The occupation of 7b₁ in 1,4-diazabicyclo[2.2.2]octane from energy bounds alone

1,4-Diazabicyclo[2.2.2]octane, C₆H₁₂N₂, has the SMILES C1CN2CCN1CC2, whose order numbers its heavy atoms. The conformer taken has these (x, y, z) in Å and their images under x → −x and y → −y: C1 (1.20, −0.78, 0.69), N3 (0, 1.29, 0), C7 (0, −0.78, −1.38), H on C1 (1.20, −1.19, 1.71), H on C1 (2.08, −1.19, 0.18), H on C7 (−0.88, −1.19, −1.89). Ĥ is the Coulomb Hamiltonian of 10 electrons (52 more are frozen) in 9 orbitals: 4a₂² 8b₂² 5a₂² 9b₂² 11a₁² of Hartree–Fock (RHF) in 6-31G, and the span of their 4 most occupied MP2 natural virtuals. Its rounded integrals define a finite-basis problem, not the continuum one. Energies are in mEh, with totals counted from E(RHF) = −342.885 Eh. The Fock levels are 4a₂ −466 (53% on H), 8b₂ −449, 5a₂ −449, 9b₂ −416, 11a₁ −309, 7b₁ 605, 12a₁ 607, 10b₂ 823 and 13a₁ 927. Percentages are uncertified weights of orbitals on atoms (all H together) and, below, of vectors in excitations i → a of the RHF determinant (only the largest are listed).

ψ is the lowest of 1374 ¹A₁ states (in C₂v), and A is the occupation of 7b₁, the number of electrons in that orbital. Operators are projected on these states. Enclose ⟨A⟩ in ψ from the concavity of the lowest energy of Ĥ + λA, using a sharp floor under the second level and these trial states, found anew at each λ in fixed orbitals: Ritz vectors in the Hartree–Fock determinant's Krylov spaces. Bounds are rounded outwards. Widths are taken from the printed bounds; other table entries, intermediate steps and diagnostics use unrounded values.

As exceptions, the worked example's bounds on ⟨A⟩, its δ, each λ* and ratios quoted in the text come from the printed numbers. The Ritz bound U is rounded up, and Temple's L down.

The RHF value is 0. A's spectrum lies between A₋ = 0 and A₊ = 2. With ψ as a trial state, the lowest ¹A₁ level of Ĥ + λA obeys E₀(λ) ≤ E₀(0) + λ⟨A⟩. So ⟨A⟩ is enclosed by a Ritz bound U ≥ E₀(0) and Temple's L = E − σ²/(β − E) ≤ E₀(±λ), where E and σ are a trial state's mean energy and spread. β is the second level (at λ = 0, 98% 11a₁ → 12a₁) rounded down, and is proved by an untimed Cholesky factorization after lifting the lowest state. λ is in mEh.

Krylov 4 (4 functions) has U = −25.1886. At λ = 100, L = −24.86869 − 4.6795²/(582 + 24.86869) ≈ −24.9048, so ⟨A⟩ ≥ (−24.9048 + 25.1886)/100 ≈ 0.0028. At λ = −100, L = −25.55796 − 5.0607²/(581 + 25.55796) ≈ −25.6002, so ⟨A⟩ ≤ (−25.1886 + 25.6002)/100 ≈ 0.0042.
λ | E | σ | β | L | ⟨A⟩
−500 | −27.9910 | 16.9 | 165 | −29.4757 | ≤ 0.0086
−200 | −25.9912 | 6.33 | 580 | −26.0573 | ≤ 0.0044
−100 | −25.5580 | 5.06 | 581 | −25.6002 | ≤ 0.0042
−50 | −25.3664 | 4.76 | 581 | −25.4038 | ≤ 0.0044
−20 | −25.2582 | 4.67 | 581 | −25.2941 | ≤ 0.0053
0 | −25.1886 | 4.63 | 581 | −25.2241 | –
20 | −25.1211 | 4.62 | 582 | −25.1563 | ≥ 0.0016
50 | −25.0232 | 4.63 | 582 | −25.0585 | ≥ 0.0026
100 | −24.8687 | 4.68 | 582 | −24.9048 | ≥ 0.0028
200 | −24.5882 | 4.82 | 582 | −24.6265 | ≥ 0.0028
500 | −23.9167 | 5.14 | 583 | −23.9603 | ≥ 0.0024

Summed over excited states, the uncertified curvature −E₀″(0) is χ = 2×0.0217²/1735 (32% 4a₂ 5a₂ → 12a₁²) + 2×0.0294²/1878 (39% 5a₂ 9b₂ → 7b₁ 13a₁) + 2×0.0299²/1927 (17% 5a₂ 9b₂ → 7b₁ 13a₁) + 2×0.0203²/2122 (24% 9b₂ 11a₁ → 10b₂ 13a₁) + … ≈ 5.08×10⁻⁶. If the uncertainty δ = U − L(0) = 0.0355 and χ stayed constant, ±λ would give a width of 2δ/λ + χλ, which is least, 0.0012, at λ* = √(0.0710/(5.08×10⁻⁶)) ≈ 120. Of the actual 0.0014, rounding aside, about 49% comes from the errors of L, 40% from curvature and the rest from the error of U.

For each trial space, trying round λ in a range set by λ*, the excitation gap and A's spread, and with the width in units of 0.00343, the distance from RHF's 0 to the uncertified true 0.00343:
trial | dimension | ms each | δ | λ* | best λ tried | lower | upper | width
RHF | 1 | <0.1 | 84 | 5800 | 10000, −200 | A₋ | 0.42 | 120
Krylov 2 | 2 | 2 | 2.4 | 970 | 1000, −200 | A₋ | 0.017 | 5.0
Krylov 4 | 4 | 3 | 0.035 | 120 | ±100 | 0.0028 | 0.0042 | 0.41
Krylov 6 | 6 | 4 | 0.0015 | 24 | ±20 | 0.00331 | 0.00357 | 0.076
Krylov 8 | 8 | 6 | 9.3×10⁻⁵ | 6.1 | ±5 | 0.003403 | 0.003467 | 0.019

From Krylov 4 to Krylov 8, δ shrinks 380-fold and the width 22-fold. The largest changes of occupation from RHF are 9b₂ −0.011, 11a₁ −0.009, 7b₁ +0.003, 10b₂ +0.010 and 13a₁ +0.009 (uncertified).